The ⁶H terms of h¹⁷ with Coulomb repulsion on a sphere: a test of Hund's second rule by pair counting

17 electrons occupy the 22 states of one l = 5 shell, without spin–orbit coupling. With n_λ the number of pairs of orbital angular momentum λ,
H = 100 n₀ + 24 n₁ + 26 n₂ + n₃ + 4 n₄ − 11 n₅ − 5 n₆ − 16 n₇ − 5 n₈ − 14 n₉ + 21 n₁₀,
scaled and rounded from Coulomb repulsion on a sphere's surface, less its monopole part. Bound E, the lowest of the four ⁶H terms, and compare it with the term that Hund's rules pick.

Bounds are rounded outwards (lower ones down, upper ones up), the certificate's collected terms down, and the distance to Hund's term up. Gaps and percentages come from the printed numbers.

Hund's term ⁶U occurs once and contains the determinant with m = 5, …, −5 up and m = 5, 4, 3, 2, 1, 0 down. That has n₀ = 6/11, n₁ = 54/11, n₂ = 30/11, n₃ ≈ 11.86, n₄ = 54/11, n₅ = 58/3, n₆ = 78/11, n₇ ≈ 27.43, n₈ = 102/11, n₉ ≈ 36.46 and n₁₀ = 126/11, so, from the unrounded numbers, E(⁶U) ≈ −728.57.

Minimizing ⟨H⟩ over mean n_λ ≥ 0, under conditions that every state obeys, bounds E from below. Of the 136 pairs, spin 5/2 makes Y = n₁ + n₃ + n₅ + n₇ + n₉ = S(S + 1)/2 + 3·17·15/8 = 100 triplets. L = 5 fixes X = 2 n₁ + 6 n₂ + 12 n₃ + 20 n₄ + 30 n₅ + 42 n₆ + 56 n₇ + 72 n₈ + 90 n₉ + 110 n₁₀ at 30 + 17·15·30 = 7680. So E ≥ −1780.0, at n₆ = 256/15, n₇ = 100 and n₈ = 284/15. The squares of the charge and spin multipoles of rank k ≤ 10 can't be negative: G_k = 17 + 2 Σ R_k n_λ ≥ 0 and G′_k = 51 + 2 (Σ_(λ odd) − 3 Σ_(λ even)) R_k n_λ ≥ 0, with the 6j symbol R_k = 11(−1)^λ{5 5 λ; 5 5 k}. The five holes form pairs too. In a channel of w = 2λ + 1 (singlet) or 3(2λ + 1) (triplet) states, reordering the operators counts h_λ = n_λ + w(1 − 2·17/22) ≥ 0 of them, so n₀ ≥ 6/11, n₁ ≥ 54/11, n₂ ≥ 30/11, n₃ ≥ 126/11, n₄ ≥ 54/11, n₅ ≥ 18, n₆ ≥ 78/11, n₇ ≥ 270/11, n₈ ≥ 102/11, n₉ ≥ 342/11 and n₁₀ ≥ 126/11. With v particles unpaired (the seniority), the quasi-spin Casimir gives n₀ = (17 − v)(7 − v)/44. Only v = 5 occurs here, so n₀ = 6/11.

Each step imposes the violated condition that raises the bound most. Only the closest runners-up are named, and bounds come from the unrounded minima.
1. G₂ = 17 + (390 n₀ + 351 n₁ + 277 n₂ + 176 n₃ + 60 n₄ − 55 n₅ − 149 n₆ − 198 n₇ − 174 n₈ − 45 n₉ + 225 n₁₀)/195 is −114 there. Imposing G₂ ≥ 0 gives E ≥ −1177.6, at n₄ ≈ 33.01, n₅ ≈ 35.09, n₆ ≈ 2.99 and n₉ ≈ 64.91. In its place, n₁₀ ≥ 126/11 would give −1441.7, n₁ ≥ 54/11 would give −1583.7 and n₃ ≥ 126/11 would give −1585.3.
2. G₄ = 17 + (234 n₀ + 156 n₁ + 36 n₂ − 69 n₃ − 107 n₄ − 60 n₅ + 36 n₆ + 96 n₇ + 36 n₈ − 108 n₉ + 36 n₁₀)/117 is −90.2 there. Imposing G₄ ≥ 0 gives E ≥ −872.0, at n₃ ≈ 32.44, n₆ ≈ 25.12, n₇ ≈ 30.64, n₉ ≈ 36.93 and n₁₀ ≈ 10.88. In its place, n₁₀ ≥ 126/11 would give −995.2, G′₉ (which was −63) would give −1048.5 and n₁ ≥ 54/11 would give −1087.6.
3. G₆ = 17 + (13260 n₀ + 3978 n₁ − 5066 n₂ − 5032 n₃ + 2040 n₄ + 5015 n₅ − 1271 n₆ − 4878 n₇ + 4614 n₈ − 1665 n₉ + 225 n₁₀)/6630 is −43.9 there. Imposing G₆ ≥ 0 gives E ≥ −817.3, at n₁ ≈ 17.88, n₃ ≈ 5.45, n₅ ≈ 7.76, n₆ = 36, n₇ ≈ 10.83 and n₉ ≈ 58.08. In its place, n₅ ≥ 18 would give −824.5.
4. Imposing n₀ ≥ 6/11 gives E ≥ −785.5, at n₀ = 6/11, n₁ ≈ 17.05, n₃ ≈ 5.91, n₅ ≈ 7.72, n₆ = 390/11, n₇ ≈ 11.29 and n₉ ≈ 58.02. In its place, G₁₀ (which was −16) would give −792.9.
5. G₁₀ = 17 + (352716 n₀ − 293930 n₁ + 203490 n₂ − 116280 n₃ + 54264 n₄ − 20349 n₅ + 5985 n₆ − 1330 n₇ + 210 n₈ − 21 n₉ + n₁₀)/176358 is −14.0 there. Imposing G₁₀ ≥ 0 gives E ≥ −764.3, at n₀ = 6/11, n₁ ≈ 14.11, n₄ ≈ 19.25, n₅ ≈ 5.96, n₆ ≈ 12.69, n₇ ≈ 30.14, n₉ ≈ 49.79 and n₁₀ ≈ 3.51. In its place, n₁₀ ≥ 126/11 would give −767.8.
6. Imposing n₂ ≥ 30/11 gives E ≥ −761.2, at n₀ = 6/11, n₁ ≈ 14.56, n₂ = 30/11, n₄ ≈ 11.36, n₅ ≈ 8.25, n₆ ≈ 19.68, n₇ ≈ 23.49, n₉ ≈ 53.69 and n₁₀ ≈ 1.68. In its place, G′₃ (which was −75) would give −761.9.
7. Imposing n₁₀ ≥ 126/11 gives E ≥ −755.4, at n₀ = 6/11, n₁ ≈ 5.14, n₂ = 30/11, n₃ ≈ 10.71, n₅ ≈ 24.29, n₆ = 234/11, n₇ ≈ 21.90, n₉ ≈ 37.96 and n₁₀ = 126/11. In its place, G₅ (which was −39) would give −758.0.
8. Imposing n₄ ≥ 54/11 gives E ≥ −751.4, at n₀ = 6/11, n₁ ≈ 5.23, n₂ = 30/11, n₃ ≈ 8.66, n₄ = 54/11, n₅ ≈ 22.71, n₆ = 180/11, n₇ ≈ 25.98, n₉ ≈ 37.42 and n₁₀ = 126/11. In its place, G′₄ (which was −14) would give −753.1.
9. Imposing n₈ ≥ 102/11 gives E ≥ −750.0, at n₀ = 6/11, n₁ ≈ 2.90, n₂ = 30/11, n₃ ≈ 15.30, n₄ = 54/11, n₅ ≈ 20.90, n₆ = 78/11, n₇ ≈ 28.15, n₈ = 102/11, n₉ ≈ 32.75 and n₁₀ = 126/11. In its place, G₅ (which was −18) would give −750.5.
10. Imposing n₁ ≥ 54/11 gives E ≥ −731.2, at n₀ = 6/11, n₁ = 54/11, n₂ = 30/11, n₃ ≈ 9.95, n₄ = 54/11, n₅ ≈ 26.56, n₆ = 78/11, n₇ ≈ 25.25, n₈ = 102/11, n₉ ≈ 33.34 and n₁₀ = 126/11. In its place, G₉ (which was −2.5) would give −748.3.
11. G₈ = 17 + (41990 n₀ − 8398 n₁ − 18734 n₂ + 14212 n₃ + 6460 n₄ − 17765 n₅ + 14611 n₆ − 6897 n₇ + 2001 n₈ − 335 n₉ + 25 n₁₀)/20995 is −3.5 there. Imposing G₈ ≥ 0 gives E ≥ −722.1, at n₀ = 6/11, n₁ = 54/11, n₂ = 30/11, n₃ ≈ 11.69, n₄ = 54/11, n₅ ≈ 22.72, n₆ = 78/11, n₇ ≈ 28.01, n₈ = 102/11, n₉ ≈ 32.66 and n₁₀ = 126/11. In its place, n₃ ≥ 126/11 would give −723.4.
Now all 31 hold. For a certificate, subtract the conditions with rounded multipliers, collect terms, and give all 136 pairs the lowest coefficient:
H ≥ H − 5.4367 G₂ − 82.809 h₀ − 19.971 h₂ − 23.512 h₁₀ − 2.1872 h₄ − 4.9592 h₈ − 19.998 h₁ − 2.5822 G₈ + 5.7233 (Y − 100) + 0.090375 (X − 7680)
≥ −878.8827 + 1.1532 n₀ + 1.1528 n₁ + 1.1524 n₂ + 1.1528 n₃ + 1.1529 n₄ + 1.1529 n₅ + 1.1529 n₆ + 1.1529 n₇ + 1.1529 n₈ + 1.1528 n₉ + 1.1530 n₁₀
≥ −878.8827 + 136·1.1524 ≥ −722.2. The unrounded certificate, which isn't printed, proves the stronger −722.1.

The best ⁶H vector in 23 determinants, with n_λ ≈ 0.55, 4.97, 2.73, 12.77, 4.91, 21.38, 7.09, 27.74, 9.27, 33.13, 11.45, gives E ≤ −706.8. Its excess of 15.4 over −722.2 comes from the certificate's terms (multiplier times value in the unrounded state), led by 5.4367·1.64 for G₂ (58%), 2.5822·1.93 for G₈ (32%) and 19.998·0.0648 for h₁ (8%). The other 2% is rounding and smaller terms. The linear program (10 ms) leaves a gap of 70% of 21.8, that vector's distance to ⁶U. For O cubic in the fermion operators, O†O + OO† ≥ 0 has no three-body part. These T1 and T2 conditions (0.2 s) raise the bound to −714.1 (gap 33%).
So 14.4 ≤ E − E(⁶U) ≤ 21.8, with the lower bound from the run with T1 and T2, whose own certificate isn't printed. The ⁶H terms obey Hund's second rule, as is proved from step 11 on.

Lower and upper bounds on the lowest term of each of these types, measured from ⁶U:
term | how many | linear program | + T1, T2 | at most
⁶P | 2 | 8.9 | 16.9 | 34.8
⁶D | 1 | 8.5 | 16.6 | 44.4
⁶F | 4 | 8.0 | 16.0 | 26.3
⁶G | 2 | 7.3 | 15.3 | 34.8
⁶H | 4 | 6.4 | 14.4 | 21.8
⁶I | 3 | 5.3 | 13.3 | 21.6
⁶K | 4 | 4.0 | 12.0 | 19.7
⁶L | 2 | 2.8 | 10.6 | 39.8
⁶M | 3 | 1.9 | 9.1 | 16.1